# Selected configuration interaction with a rigorous bound on everything left out: two C–H σ bonds and one lone pair of diazirine with its C–H5 bond stretched to 2.30 Å

Diazirine (CH₂N₂, SMILES C1N=N1, with its heavy atoms numbered from the left), with its C–H5 bond stretched from 1.08 to 2.30 Å. Bond lengths in Å: C–H4 1.08. We keep 6 electrons in 5 localized RHF/6-31G orbitals, and freeze the other 16. Filled in the mean field: 1 = σ(C–H4), 2 = sp(N3), 3 = σ(C–H5). Empty: 4 = σ*(C–H5), 5 = σ*(C–H4). The exchange integrals (pq|pq) listed below are rounded up, to keep the repulsion positive.

H = Σ h_pq E_pq + ½ Σ (pq|rs) (E_pq E_rs − δ_qr E_ps), where E_pq = a†_p↑ a_q↑ + a†_p↓ a_q↓. It is defined by these rounded integrals, in millihartree, with h_pq = h_qp and (pq|rs) = (qp|rs) = (rs|pq). Any others are zero.
h11 = −2628, h22 = −2401, h33 = −1897, h44 = −1806, h55 = −1650, h12 = 11, h13 = −24, h14 = −6, h15 = −196, h23 = 2, h24 = 3, h25 = −1, h34 = −354, h35 = −20, h45 = −14
(11|11) = 699, (11|22) = 242, (11|33) = 329, (11|44) = 351, (11|55) = 640, (22|22) = 783, (22|33) = 206, (22|44) = 234, (22|55) = 239, (33|33) = 441, (33|44) = 443, (33|55) = 315, (44|44) = 472, (44|55) = 336, (55|55) = 643
(12|12) = 1, (13|13) = 24, (14|14) = 25, (15|15) = 151, (23|23) = 1, (24|24) = 5, (25|25) = 2, (34|34) = 170, (35|35) = 19, (45|45) = 19
(11|12) = −8, (11|13) = −28, (11|14) = −22, (11|15) = 30, (11|23) = 1, (11|24) = 3, (11|25) = −1, (11|34) = 132, (11|35) = 38, (11|45) = −7, (22|12) = 2, (22|13) = −4, (22|14) = −6, (22|15) = 29, (22|23) = −1, (22|24) = −5, (22|25) = 2, (22|34) = 54, (22|35) = −8, (22|45) = −23, (33|12) = −2, (33|13) = 28, (33|14) = 24, (33|15) = 55, (33|23) = −2, (33|24) = −1, (33|25) = 1, (33|34) = 5, (33|35) = −15, (33|45) = 3, (44|12) = −2, (44|13) = 24, (44|14) = 20, (44|15) = 72, (44|23) = −2, (44|24) = −1, (44|34) = 9, (44|35) = −18, (44|45) = −3, (55|12) = −7, (55|13) = −31, (55|14) = −22, (55|15) = −14, (55|23) = 1, (55|24) = 2, (55|34) = 124, (55|35) = 39, (55|45) = −8
(12|13) = 1, (12|14) = 1, (12|15) = −1, (12|34) = −1, (12|45) = 1, (13|14) = 22, (13|15) = 25, (13|23) = −1, (13|24) = −1, (13|25) = 1, (13|34) = 9, (13|45) = 9, (14|15) = 11, (14|23) = −1, (14|24) = −1, (14|25) = 1, (14|34) = 8, (14|35) = 5, (14|45) = 12, (15|25) = −2, (15|34) = 42, (15|35) = −23, (15|45) = −17, (23|24) = 1, (24|25) = −1, (24|34) = −2, (24|35) = 1, (25|45) = 1, (34|35) = 9, (34|45) = −19, (35|45) = 13

Proved bounds are rounded outwards, and the gaps between them come from the printed numbers. Means, estimates and other approximate numbers below are rounded one at a time, so a list of them can miss its exact total in the last digit, and one that shows as zero may just be small.

Let E be the lowest energy of 6 electrons with total spin 0. Diagonalizing H among a few configurations gives an upper bound, and second-order perturbation theory estimates what the others add. The aim is to turn that estimate into a lower bound, without using any matrix element between two of the others. Write n1 = E_11, T12 = E_12 + E_21 and so on.

## A cheap bound that depends only on the occupations

Let δn = n − (2, 2, 2, 0, 0), and let X_pq be δn_p for p = q and T_pq for p < q. Let W = ½ Σ (pq|rs) X_pq X_rs, summed over p ≤ q and r ≤ s. Then H − W is a one-electron operator, which is h plus the mean field's Hartree potential, less its Hartree energy and the self-interaction ½ Σ (pr|rq) E_pq:
H − W = −9245 − 538 δn1 − 335 δn2 − 272.5 δn3 − 95.5 δn4 + 321 δn5 − 24.5 T13 − 9 T14 + 18 T15 − T24 + 2.5 T25 + 3 T34 − 5 T35 − 72 T45
Completing the square on each T in W leaves a screened repulsion between the δn alone. Rounded, with its diagonal lowered until an exact Cholesky factorization shows that W − W′ is a sum of squares, it is
W′ = 196 δn1² + 346 δn2² + 174.5 δn3² + 191.5 δn4² + 200.5 δn5² + 236 δn1 δn2 + 347 δn1 δn3 + 357 δn1 δn4 + 383 δn1 δn5 + 249 δn2 δn3 + 264 δn2 δn4 + 214 δn2 δn5 + 357 δn3 δn4 + 362 δn3 δn5 + 376 δn4 δn5
Squaring a_p ± a_q and its adjoint shows that ±T_pq is at most n_p + n_q, at most 4 − n_p − n_q, and so at most 2. Bound each T in H − W by the first of these if the mean field puts fewer than two electrons in p and q, by the second if it puts more, and otherwise by 2. Then H ≥ M, where
M = −9322 − 513.5 δn1 − 335 δn2 − 248 δn3 − 167.5 δn4 + 249 δn5 + W′

From here on, write the occupations in a row, and measure energies from that of the mean-field determinant 22200, which is −8873. M is −449 there, so it is a poor bound by itself. But it is positive for most occupations, and only five of the 45 ways to occupy the orbitals with this spin have M ≤ 0:
22200: −449, 22110: −359.5, 22020: −252, 21210: −8, 12210: −72.5

## Completing the square on the coupling

Let P project on some chosen occupations, with all their spin couplings, and Q on the rest. Take an energy L below the M of all the rest, and let D = Q (M − L) Q and C = Q H P. Then
H − L = (D + C)† D⁻¹ (D + C) + Q (H − M) Q + [P (H − L) P − C† D⁻¹ C].
The first two terms are nonnegative, so E ≥ L whenever the small matrix in brackets is. That matrix is second-order perturbation theory, with M in its denominators in place of the true energies. In each round below, the matrix in brackets was checked to be positive in exact arithmetic, and the upper bound, which is the lowest eigenvalue of PHP rounded up, was checked too. We stop if the two bounds differ by less than 1 millihartree plus 12% of the upper bound's size. Start with P as the occupations just listed.

## Round 1

P has five states. The upper bound is −62.1, and the highest L that works is −100.4. The lowest eigenvector x of the matrix in brackets has its main weights of about 0.86 on 22200 and 0.14 on 22020.
For the main occupations outside P, the table shows the length v of the part of Hx that has them, the mean energy H̄ of that part, and how much it lowers the energy of x in perturbation theory and in the bound. The table has up to ten of them, those for which its last column is largest.

| occupations | v | H̄ | M | v²/(H̄ − L) | v²/(M − L) |
| --- | --- | --- | --- | --- | --- |
| 22101 | 11.2 | 700 | 61 | 0.2 | 0.8 |
| 22011 | 58.0 | 907 | 156.5 | 3.3 | 13.1 |
| 12111 | 47.7 | 1345 | 420.5 | 1.6 | 4.4 |
| 12102 | 30.1 | 1611 | 840 | 0.5 | 1.0 |
| 12021 | 13.9 | 1442 | 532 | 0.1 | 0.3 |
| 02220 | 14.0 | 1541 | 365 | 0.1 | 0.4 |
| 02211 | 14.0 | 1488 | 731.5 | 0.1 | 0.2 |
| 02202 | 140.5 | 1840 | 1130 | 10.2 | 16.0 |
| 02121 | 12.5 | 1683 | 841 | 0.1 | 0.2 |
| 02022 | 56.2 | 2241 | 1343 | 1.3 | 2.2 |

Summed over everything outside P, with unrounded values, the energy of x is lowered by about 17.7 in perturbation theory and by 38.9 in the bound.
In the table, the difference is largest for 22011, 12111 and 02202, so move those into P.

## Round 2

P has nine states. The upper bound is −77.0, and the highest L that works is −84.2. The lowest eigenvector x of the matrix in brackets has its main weights of about 0.87 on 22200 and 0.12 on 22020.

Summed over everything outside P, with unrounded values, the energy of x is lowered by about 3.7 in perturbation theory and by 7.7 in the bound.
The two bounds are now close, so stop here.

## Result

So −8957.2 ≤ E ≤ −8950.0 is proved for this Hamiltonian. The window is 7.2 millihartree wide, against the 77 by which the upper bound lies below the mean-field determinant. Diagonalizing in floating point gives E ≈ −8953.7, which isn't part of the proof.

# The same method for 6 electrons in 5 orbitals of cyanic acid with its O–C bond stretched to 1.45 Å

Cyanic acid (CHNO, SMILES OC#N), with its O–C bond stretched from 1.28 to 1.45 Å. Bond lengths in Å: C–N 1.14. We keep 6 electrons in 5 localized RHF/cc-pVDZ orbitals, and freeze the other 16. Filled in the mean field: 1 = σ(O–C), 2 = sp(N), 3 = π(C–N). Empty: 4 = σ*(O–C), 5 = π*(C–N). The exchange integrals (pq|pq) listed below are rounded up, to keep the repulsion positive.

H = Σ h_pq E_pq + ½ Σ (pq|rs) (E_pq E_rs − δ_qr E_ps), where E_pq = a†_p↑ a_q↑ + a†_p↓ a_q↓. It is defined by these rounded integrals, in units of 10 millihartree, with h_pq = h_qp and (pq|rs) = (qp|rs) = (rs|pq). Any others are zero.
h11 = −291, h22 = −280, h33 = −268, h44 = −202, h55 = −232, h12 = 3, h14 = 17, h24 = 3, h35 = 13
(11|11) = 77, (11|22) = 23, (11|33) = 35, (11|44) = 71, (11|55) = 41, (22|22) = 76, (22|33) = 49, (22|44) = 25, (22|55) = 49, (33|33) = 54, (33|44) = 37, (33|55) = 53, (44|44) = 71, (44|55) = 44, (55|55) = 55
(12|12) = 1, (13|13) = 2, (14|14) = 20, (15|15) = 3, (23|23) = 5, (24|24) = 1, (25|25) = 6, (34|34) = 2, (35|35) = 15, (45|45) = 4
(11|12) = 1, (11|14) = 6, (11|24) = 3, (11|35) = 11, (22|14) = −4, (22|24) = −4, (22|35) = −17, (33|12) = −1, (33|14) = −8, (33|24) = −1, (33|35) = −4, (44|12) = 1, (44|14) = 4, (44|24) = 2, (44|35) = 11, (55|12) = −1, (55|14) = −8, (55|24) = −1, (55|35) = −1
(12|14) = 1, (13|15) = 1, (13|34) = −1, (13|45) = −2, (14|24) = 1, (14|35) = −3, (15|25) = −1, (15|34) = −2, (15|45) = −2, (23|25) = −4, (24|35) = 2, (25|34) = 1, (25|45) = 1, (34|45) = 2

Let E be the lowest energy of 6 electrons with total spin 0.

## A cheap bound that depends only on the occupations

Let δn = n − (2, 2, 2, 0, 0), and let X_pq be δn_p for p = q and T_pq for p < q. Let W = ½ Σ (pq|rs) X_pq X_rs, summed over p ≤ q and r ≤ s. Then H − W is a one-electron operator, which is h plus the mean field's Hartree potential, less its Hartree energy and the self-interaction ½ Σ (pr|rq) E_pq:
H − W = −1106 − 72.5 δn1 − 28.5 δn2 − 31 δn3 + 15 δn4 + 12.5 δn5 + 2.5 T12 + 1.5 T14 − T24 − 4 T35
Completing the square on each T in W leaves a screened repulsion between the δn alone. Rounded, with its diagonal lowered until an exact Cholesky factorization shows that W − W′ is a sum of squares, it is
W′ = 31.5 δn1² + 25.5 δn2² + 24 δn3² + 29.5 δn4² + 25 δn5² + 40 δn1 δn2 + 42 δn1 δn3 + 60 δn1 δn4 + 46 δn1 δn5 + 42 δn2 δn3 + 40 δn2 δn4 + 44 δn2 δn5 + 43 δn3 δn4 + 49 δn3 δn5 + 48 δn4 δn5
Squaring a_p ± a_q and its adjoint shows that ±T_pq is at most n_p + n_q, at most 4 − n_p − n_q, and so at most 2. Bound each T in H − W by the first of these if the mean field puts fewer than two electrons in p and q, by the second if it puts more, and otherwise by 2. Then H ≥ M, where
M = −1119 − 70 δn1 − 26 δn2 − 31 δn3 + 15 δn4 + 12.5 δn5 + W′

From here on, write the occupations in a row, and measure energies from that of the mean-field determinant 22200, which is −1059. M is −60 there, so it is a poor bound by itself. But it is positive for most occupations, and only five of the 45 ways to occupy the orbitals with this spin have M ≤ 0:
22200: −60, 22110: −3.5, 22101: −16.5, 21210: −4, 21201: −15

## Completing the square on the coupling

In each round below, the matrix in brackets was checked to be positive in exact arithmetic, and the upper bound, which is the lowest eigenvalue of PHP rounded up, was checked too. Start with P as the occupations just listed.

## Round 1

P has five states. The upper bound is −0.09, and the highest L that works is −10.69. The lowest eigenvector x of the matrix in brackets has its main weights of about 1.00 on 22200.

| occupations | v | H̄ | M | v²/(H̄ − L) | v²/(M − L) |
| --- | --- | --- | --- | --- | --- |
| 22020 | 2.11 | 169.0 | 74 | 0.02 | 0.05 |
| 22002 | 15.15 | 93.0 | 27 | 2.21 | 6.09 |
| 21111 | 3.32 | 147.2 | 42.5 | 0.07 | 0.21 |
| 20220 | 0.92 | 263.0 | 82 | 0.00 | 0.01 |
| 20202 | 6.20 | 139.0 | 43 | 0.26 | 0.72 |
| 12111 | 5.30 | 146.5 | 70.5 | 0.18 | 0.35 |
| 11220 | 1.36 | 173.0 | 81 | 0.01 | 0.02 |
| 11202 | 1.40 | 135.0 | 78 | 0.01 | 0.02 |
| 02220 | 19.99 | 188.0 | 114 | 2.01 | 3.20 |
| 02202 | 2.94 | 236.0 | 147 | 0.04 | 0.05 |

Summed over everything outside P, with unrounded values, the energy of x is lowered by about 4.82 in perturbation theory and by 10.73 in the bound.
In the table, the difference is largest for 22002 and 02220, so move those into P.

## Round 2

P has seven states. The upper bound is −4.49, and the highest L that works is −5.72. The lowest eigenvector x of the matrix in brackets has its main weights of about 0.97 on 22200 and 0.02 on 22002.

| occupations | v | H̄ | M | v²/(H̄ − L) | v²/(M − L) |
| --- | --- | --- | --- | --- | --- |
| 22020 | 1.24 | 169.0 | 74 | 0.01 | 0.02 |
| 21111 | 2.65 | 145.5 | 42.5 | 0.05 | 0.15 |
| 20220 | 0.77 | 263.0 | 82 | 0.00 | 0.01 |
| 20202 | 5.28 | 139.0 | 43 | 0.19 | 0.57 |
| 12111 | 5.20 | 131.9 | 70.5 | 0.20 | 0.35 |
| 11220 | 1.61 | 173.0 | 81 | 0.01 | 0.03 |
| 11202 | 1.37 | 135.0 | 78 | 0.01 | 0.02 |
| 02202 | 2.21 | 236.0 | 147 | 0.02 | 0.03 |
| 02121 | 0.61 | 249.0 | 159.5 | 0.00 | 0.00 |
| 02022 | 4.49 | 283.0 | 205 | 0.07 | 0.10 |

Summed over everything outside P, with unrounded values, the energy of x is lowered by about 0.57 in perturbation theory and by 1.29 in the bound.
In the table, the difference is largest for 21111, 20202 and 12111, so move those into P.

## Round 3

P has twelve states. The upper bound is −4.90, and the highest L that works is −5.15. The lowest eigenvector x of the matrix in brackets has its main weights of about 0.96 on 22200 and 0.02 on 22002.

Summed over everything outside P, with unrounded values, the energy of x is lowered by about 0.15 in perturbation theory and by 0.24 in the bound.
The two bounds are now close, so stop here.

## Result

So −1064.15 ≤ E ≤ −1063.90 is proved for this Hamiltonian. The window is 0.25 wide (about 2.5 millihartree), against the 4.9 by which the upper bound lies below the mean-field determinant. Diagonalizing in floating point gives E ≈ −1064.06, which isn't part of the proof.

# The same method for one C–H σ bond and one unpaired electron of the radical C#CC=[C]CN with its C3–C4 bond stretched to 2.65 Å

The radical C₅H₆N (SMILES C#CC=[C]CN, with its heavy atoms numbered from the left), with its C3–C4 bond stretched from 1.31 to 2.65 Å. Bond lengths in Å: C3–H8 1.09. We keep 3 electrons in 5 localized ROHF/6-31G orbitals of the doublet, and freeze the other 40. Filled in the mean field: 1 = σ(C3–H8). Half filled: 2 = p(C4). Empty: 3 = σ*(C3–H8), 4 = outer s(H8), 5 = outer sp(C3). Outer orbitals lie beyond the valence shells. The exchange integrals (pq|pq) listed below are rounded up, to keep the repulsion positive.

H = Σ h_pq E_pq + ½ Σ (pq|rs) (E_pq E_rs − δ_qr E_ps), where E_pq = a†_p↑ a_q↑ + a†_p↓ a_q↓. It is defined by these rounded integrals, in units of 5 millihartree, with h_pq = h_qp and (pq|rs) = (qp|rs) = (rs|pq). Any others are zero.
h11 = −314, h22 = −153, h33 = −138, h44 = −35, h55 = −20, h12 = 1, h13 = −9, h14 = 25, h15 = 11, h23 = −3, h24 = −2, h25 = 1, h34 = 30, h35 = −12, h45 = −10
(11|11) = 136, (11|22) = 35, (11|33) = 127, (11|44) = 100, (11|55) = 89, (22|22) = 108, (22|33) = 34, (22|44) = 29, (22|55) = 39, (33|33) = 130, (33|44) = 104, (33|55) = 84, (44|44) = 103, (44|55) = 67, (55|55) = 78
(12|12) = 1, (13|13) = 32, (14|14) = 16, (15|15) = 9, (23|23) = 1, (24|24) = 1, (25|25) = 1, (34|34) = 18, (35|35) = 11, (45|45) = 6
(11|12) = −2, (11|13) = 5, (11|14) = −24, (11|15) = −12, (11|23) = 2, (11|24) = 1, (11|34) = 21, (11|35) = −20, (11|45) = 7, (22|12) = 1, (22|13) = 4, (22|14) = −1, (22|15) = 1, (22|23) = −1, (22|25) = 1, (22|34) = 2, (22|35) = −1, (22|45) = 3, (33|12) = −2, (33|13) = −5, (33|14) = −24, (33|15) = −12, (33|23) = 2, (33|24) = 1, (33|34) = 23, (33|35) = −16, (33|45) = 3, (44|12) = −2, (44|13) = −21, (44|14) = −20, (44|15) = −3, (44|23) = 2, (44|24) = 1, (44|34) = 19, (44|35) = −4, (44|45) = −2, (55|13) = 11, (55|14) = −5, (55|15) = −6, (55|23) = 1, (55|34) = 5, (55|35) = −11, (55|45) = 6
(12|13) = 1, (12|14) = 1, (12|34) = −1, (13|14) = 7, (13|15) = −8, (13|23) = −1, (13|34) = −10, (13|35) = −11, (13|45) = 6, (14|15) = 3, (14|23) = −1, (14|24) = −1, (14|34) = −15, (14|35) = 5, (14|45) = −1, (15|35) = 7, (15|45) = 1, (23|34) = 1, (24|34) = 1, (34|35) = −3, (34|45) = 2, (35|45) = −4

Let E be the lowest energy of 3 electrons with total spin 1/2.

## A cheap bound that depends only on the occupations

Let δn = n − (2, 1, 0, 0, 0), and let X_pq be δn_p for p = q and T_pq for p < q. Let W = ½ Σ (pq|rs) X_pq X_rs, summed over p ≤ q and r ≤ s. Then H − W is a one-electron operator, which is h plus the mean field's Hartree potential, less its Hartree energy and the self-interaction ½ Σ (pr|rq) E_pq:
H − W = −635 − 104 δn1 − 31 δn2 + 54 δn3 + 122 δn4 + 144.5 δn5 − 0.5 T12 + 9 T13 + 2.5 T14 + 3 T15 − 1.5 T23 − 1.5 T24 + 1.5 T25 + 51.5 T34 − 36.5 T35 + 5 T45
Completing the square on each T in W leaves a screened repulsion between the δn alone. Rounded, with its diagonal lowered until an exact Cholesky factorization shows that W − W′ is a sum of squares, it is
W′ = 40 δn1² + 50.5 δn2² + 38.5 δn3² + 33.5 δn4² + 31.5 δn5² + 35 δn1 δn2 + 77 δn1 δn3 + 70 δn1 δn4 + 67 δn1 δn5 + 36 δn2 δn3 + 33 δn2 δn4 + 38 δn2 δn5 + 69 δn3 δn4 + 66 δn3 δn5 + 63 δn4 δn5
Squaring a_p ± a_q and its adjoint shows that ±T_pq is at most n_p + n_q, at most 4 − n_p − n_q, and so at most 2. Bound each T in H − W by the first of these if the mean field puts fewer than two electrons in p and q, by the second if it puts more, and otherwise by 2. Then H ≥ M, where
M = −669 − 103.5 δn1 − 35 δn2 − 35.5 δn3 + 64 δn4 + 101.5 δn5 + W′

From here on, write the occupations in a row, and measure energies from that of the mean-field determinant 21000, which is −576. M is −93 there, so it is a poor bound by itself. But it is positive for most occupations, and only three of the 30 ways to occupy the orbitals with this spin have M ≤ 0:
21000: −93, 20100: −40.5, 11100: −23.5

## Completing the square on the coupling

In each round below, the matrix in brackets was checked to be positive in exact arithmetic, and the upper bound, which is the lowest eigenvalue of PHP rounded up, was checked too. Start with P as the occupations just listed.

## Round 1

P has four states. The upper bound is 0.00, and the highest L that works is −18.14. The lowest eigenvector x of the matrix in brackets has its main weights of about 1.00 on 21000.

| occupations | v | H̄ | M | v²/(H̄ − L) | v²/(M − L) |
| --- | --- | --- | --- | --- | --- |
| 20010 | 1.87 | 233.0 | 57 | 0.01 | 0.05 |
| 20001 | 1.57 | 233.0 | 87.5 | 0.01 | 0.02 |
| 11010 | 2.86 | 253.0 | 78 | 0.03 | 0.09 |
| 11001 | 1.96 | 260.0 | 116.5 | 0.01 | 0.03 |
| 01200 | 32.65 | 344.0 | 49 | 2.94 | 15.88 |
| 01110 | 10.37 | 434.0 | 149.5 | 0.24 | 0.64 |
| 01101 | 10.77 | 432.0 | 188 | 0.26 | 0.56 |
| 01020 | 16.99 | 513.0 | 256 | 0.54 | 1.05 |
| 01011 | 4.00 | 508.0 | 293.5 | 0.03 | 0.05 |
| 01002 | 8.52 | 538.0 | 335 | 0.13 | 0.21 |

Summed over everything outside P, with unrounded values, the energy of x is lowered by about 4.22 in perturbation theory and by 18.62 in the bound.
In the table, the difference is largest for 01200, so move that into P.

## Round 2

P has five states. The upper bound is −2.95, and the highest L that works is −4.56. The lowest eigenvector x of the matrix in brackets has its main weights of about 0.99 on 21000.

| occupations | v | H̄ | M | v²/(H̄ − L) | v²/(M − L) |
| --- | --- | --- | --- | --- | --- |
| 20010 | 1.90 | 233.0 | 57 | 0.02 | 0.06 |
| 20001 | 1.61 | 233.0 | 87.5 | 0.01 | 0.03 |
| 11001 | 1.63 | 260.0 | 116.5 | 0.01 | 0.02 |
| 10200 | 1.02 | 338.0 | 28 | 0.00 | 0.03 |
| 02100 | 1.18 | 307.0 | 104.5 | 0.00 | 0.01 |
| 01110 | 3.81 | 434.0 | 149.5 | 0.03 | 0.09 |
| 01101 | 7.92 | 432.0 | 188 | 0.14 | 0.33 |
| 01020 | 14.73 | 513.0 | 256 | 0.42 | 0.83 |
| 01011 | 4.52 | 508.0 | 293.5 | 0.04 | 0.07 |
| 01002 | 8.00 | 538.0 | 335 | 0.12 | 0.19 |

Summed over everything outside P, with unrounded values, the energy of x is lowered by about 0.81 in perturbation theory and by 1.68 in the bound.
In the table, the difference is largest for 01101 and 01020, so move those into P.

## Round 3

P has eight states. The upper bound is −3.49, and the highest L that works is −3.92. The lowest eigenvector x of the matrix in brackets has its main weights of about 0.99 on 21000.

Summed over everything outside P, with unrounded values, the energy of x is lowered by about 0.21 in perturbation theory and by 0.45 in the bound.
The two bounds are now close, so stop here.

## Result

So −579.92 ≤ E ≤ −579.49 is proved for this Hamiltonian. The window is 0.43 wide (about 2.1 millihartree), against the 3.49 by which the upper bound lies below the mean-field determinant. Diagonalizing in floating point gives E ≈ −579.69, which isn't part of the proof.